Relaxation rate of the East model with a softened constraint

In equilibrium the sites of an infinite chain independently hold 0 or 1, with probabilities 9/25 and 16/25. Site i is redrawn at rate 1 if site i + 1 is 1, and at rate 1/4 otherwise. Bound the generator's gap Δ.

All bounds are rounded outwards (lower ones down, upper ones up). The percentage width comes from the printed bounds, as does the percentage after “at least”, which is rounded down.

Minus the generator is H = Σhᵢ, where hᵢ = g(1 − average over site i), and the rate g depends on the context, which is written with a dot for that site. Comparison with independent sites gives Δ ≥ 1/4.

On 2 free sites (in parentheses) between fixed ones, the nonzero blocks of H are
(00,01,10,11)0: [[32,−16,−16,0], [−9,73,0,−64], [−9,0,25,−16], [0,−36,−9,45]]/100, characteristic polynomial x(4x − 1)(400x² − 600x + 173), eigenvalues 0, 1/4, (15 − 2√13)/20, (15 + 2√13)/20
(00,01,10,11)1: [[80,−64,−16,0], [−36,100,0,−64], [−9,0,73,−64], [0,−36,−36,72]]/100, characteristic polynomial x(x − 1)(100x² − 225x + 98), eigenvalues 0, (45 − √457)/40, 1, (45 + √457)/40

On 3 free sites, the nonzero blocks of H are
(000,001,010,011,100,101,110,111)0: [[48,−16,−16,0,−16,0,0,0], [−9,89,0,−64,0,−16,0,0], [−9,0,89,−16,0,0,−64,0], [0,−36,−9,109,0,0,0,−64], [−9,0,0,0,41,−16,−16,0], [0,−9,0,0,−9,82,0,−64], [0,0,−36,0,−9,0,61,−16], [0,0,0,−36,0,−36,−9,81]]/100, characteristic polynomial x(4x − 1)(4x − 5)(400x² − 600x + 173)(20000x³ − 60000x² + 50650x − 12729), eigenvalues 0, 1/4, (15 − 2√13)/20, 0.484, 0.740, …
(000,001,010,011,100,101,110,111)1: [[96,−64,−16,0,−16,0,0,0], [−36,116,0,−64,0,−16,0,0], [−9,0,137,−64,0,0,−64,0], [0,−36,−36,136,0,0,0,−64], [−9,0,0,0,89,−64,−16,0], [0,−9,0,0,−36,109,0,−64], [0,0,−36,0,−9,0,109,−64], [0,0,0,−36,0,−36,−36,108]]/100, characteristic polynomial x(x − 1)(4x − 5)(100x² − 225x + 98)(10000x³ − 45000x² + 58925x − 19983), eigenvalues 0, 0.525, (45 − √457)/40, 1, 5/4, …

A short certificate, checked exactly, is M = {h₁,h₂} + ΣᵢΣ_P aᵢ(P) g(P) Pᵢ ≥ 0, where h = Σg(P) P, with one projector P for each context:
context | g | a₁, a₂ | g − Σa
·0 | 1/4 | −7/40, 0 | 17/40
·1 | 1 | 33/64, 19/320 | 17/40
The anticommutators have total weight 1 at distance 1, as in H², and farther terms commute and have products ≥ 0. So the translates of M add up to at most H² − (17/40)H, and Δ ≥ 17/40.

Upper bounds. A test function Σₓe^(ikx)uₓ gives Δ ≤ f/S, its Dirichlet form over its variance, per site. Below, [w] is 1 where the string w occurs and 0 elsewhere. For u = [10] at k = π, f sums probability × rate × |change|² over one direction of each move that contributes: 0(1→0)0 0.08294 × 9/100 × 1; 1(1→0)0 0.1475 × 9/100 × 4; 1(1→0)1 0.2621 × 9/25 × 1. S is the Fourier sum of the covariances at all distances, and both come from unrounded values. The best few distinct bounds from each length of string, with k the best multiple of π/2 or π/3 for each u:
u | mean | covariance at distance 0, 1, … | k | S | f | Δ ≤
[0] | 9/25 | 144/625 | 0 | 144/625 | 2628/15625 | 73/100
[00] | 81/625 | 0.113, 0.0299 | 0 | 67392/390625 | 37584/390625 | 29/52
[10] | 144/625 | 0.177, −0.0531 | π | 0.2835 | 0.1549 | 0.547
[000] | 729/15625 | 0.0445, 0.0146, 0.00387 | 0 | 0.0815 | 0.0494 | 0.607
[100] | 0.0829 | 0.0761, −0.00688, −0.00688 | π/2 | 0.0898 | 0.0629 | 0.701
[0000] | 0.0168 | 0.0165, 0.00576, 0.00189, 0.000502 | 0 | 0.03284 | 0.02336 | 0.712
[00000] | 0.00605 | 0.00601, 0.00214, 0.000747, 0.000246, … | 0 | 0.01241 | 0.01045 | 0.843
[000000] | 0.00218 | 0.00217, 0.000779, 0.000277, 0.0000968, … | 0 | 0.00456 | 0.00450 | 0.987
Optimizing u on 2, 3, 7, 9 sites (2, 4, 64, 256 parameters, 0.8 s) gives Δ ≤ 0.546, 0.5191, 0.515476, 0.515476.

Lower bounds. Let εₘ be the least nonzero level of m consecutive terms with the worst fixed boundary. Terms more than 1 apart commute, so their products are ≥ 0, and ‖h‖ ≤ 1. Squaring the block and adding its translates, as Knabe did, then gives Δ ≥ (mεₘ − 1)/(m − 1). Gosset and Mozgunov's weights j(m + 1 − j) on the terms give (275/288)(ε₉ − 3/55) at m = 9. More flexibly, a semidefinite program makes Σᵢⱼhᵢhⱼ/(m − |i − j|) − γΣhᵢ/m + Y⊗1 − 1⊗Y ≥ 0 on the block, where Y acts on the excited states of m − 1 terms, within each class of strings that they connect. Over all translates Y cancels and only distant products are missing, so H² ≥ γH and Δ ≥ γ.
m | largest matrix | εₘ ≥ | that boundary | Knabe | Gosset–Mozgunov | unknowns in Y | γ | seconds
2 | 4 | 1/4 | …0 | none | none | 2 | 0.424 | 0.01
3 | 8 | 1/4 | …0 | none | none | 12 | 0.5087 | 0.01
4 | 16 | 1/4 | …0 | none | 5/84 | 56 | 0.51490 | 0.03
5 | 32 | 1/4 | …0 | 1/16 | 0.117 | 240 | 0.515434 | 0.06
6 | 64 | 1/4 | …0 | 1/10 | 4/27 | – | not run | <0.01
7 | 128 | 0.249999 | …0 | 0.124 | 0.166 | – | not run | 0.02
8 | 256 | 0.249999 | …0 | 0.142 | 0.178 | – | not run | 0.08
9 | 512 | 0.249999 | …0 | 0.156 | 0.186 | – | not run | 0.5

What mattered at m = 5. Each version of that inequality is limited by a worst block state (uncertified), whose products at distance 0, 1, … add up to about the best γ, in units of its energy. With Y = 0 it has ≈0, ≈0, ≈0, ≈0, 100% of its energy on successive terms, whereas Y forces equal shares.
version | % of its energy in the leading contexts | products by distance | γ
Y = 0 | ·0: 100 | 0.250, ≈0, ≈0, ≈0, ≈0 | 0.249
no products beyond distance 1 | ·0: 79, ·1: 21 | 0.409, 0.035 | 0.443
full | ·0: 53, ·1: 47 | 0.603, −0.118, 0.028, 0.002, 0.0001 | 0.515434

So 0.515434 ≤ Δ ≤ 0.515476, a width of 0.0081% of the upper bound. The level ε₉ ≤ 0.250001, with ≈0, ≈0, ≈0, ≈0, ≈0, ≈0, ≈0, ≈0, 100% of its energy on successive terms, lies at least 51% below Δ: the ends put it inside the bulk gap.